Proving the ground-state spin of a pentagonal pyramid as a site energy varies

The six sites have one orbital each, and the 10 bonds are 1–2–3–4–5–6, 1–5, 1–6, 2–6, 3–6 and 4–6. The Hamiltonian is H = −t Σ hᵢⱼ + U Σ nᵢ↑nᵢ↓, where hᵢⱼ = Σσ (c†ᵢσ cⱼσ + h.c.) hops along a bond. Here t = −1 and U = 4, so energies are in units of |t|.

Let H(λ) be this Hamiltonian with the energy of site 6 raised by λ. E(S) is the finite model's lowest energy with four electrons and total spin S. Which spin is lowest at each point of 0.5 ≤ λ ≤ 2?

Lower bounds are rounded down, intervals where the spin is proved are rounded inwards, and those that contain a crossing outwards. Percentages come from the printed intervals.

Values on a grid prove nothing in between, but each E is a minimum of functions linear in λ, and so is concave. It therefore lies above the chord through any two lower bounds, between their points, and below the straight line ⟨H(λ)⟩ of any one trial state, whose slope is that state's occupation of the shifted sites. The lower bounds below come from verified Cholesky factorizations (the numbers of multiplets are 105 for S = 0 and 105 for S = 1; 0.09 s in all), and the lines from the lowest state at each point, rounded upwards.

λ | E(0) ≥ | line above E(0) | E(1) ≥ | line above E(1) | other spins ≥
0.5 | −4.5746 | −4.9498 + 0.7507λ | −4.8929 | −5.2313 + 0.6771λ | −3.7266
1.1 | −4.4731 | −4.5485 + 0.0687λ | −4.5070 | −5.1751 + 0.6076λ | −3.3490
1.165 | −4.4687 | −4.545 + 0.0656λ | −4.4677 | −5.1658 + 0.5994λ | −3.3103
2 | −4.4266 | −4.5041 + 0.0389λ | −4.0142 | −4.9827 + 0.4843λ | −2.8542

The lines above E(0) from λ = 1.165 and 2 meet at λ ≈ 1.5318, at a height of −4.4445. The nearest rival chord, under E(1), is at −4.2685 there and clears both ends too, so S = 0 on that whole interval. Between λ = 1.1 and 1.165, the chord under E(0) minus the line −5.1751 + 0.6076λ above E(1) goes from 0.03364 to −0.001454, which gives S = 1 from 1.1 up to 1.162. Between λ = 2 and 1.165, the chord under E(1) minus the line −4.5041 + 0.0389λ above E(0) goes from 0.4121 to −0.0089185, which gives S = 0 from 2 down to 1.183. The points were chosen one at a time, each near the middle of a long stretch that was still open. Using every interval's chords and the lines from its two ends, they decide this much:

point added | proved | share of the range left open
0.5 and 2 | S = 1 on (0.5, 1.05); S = 0 on (1.25, 2) | 13%
1.1 | S = 1 on (0.5, 1.16); S = 0 on (1.172, 2) | 0.80%
1.165 | S = 1 on (0.5, 1.1627); S = 0 on (1.1634, 2) | 0.047%

The triplet and the singlet cross somewhere in 1.1627 ≤ λ ≤ 1.1634. At λ = 1.165 their lines' slopes are 0.5994 and 0.0656, so raising λ favours the singlet.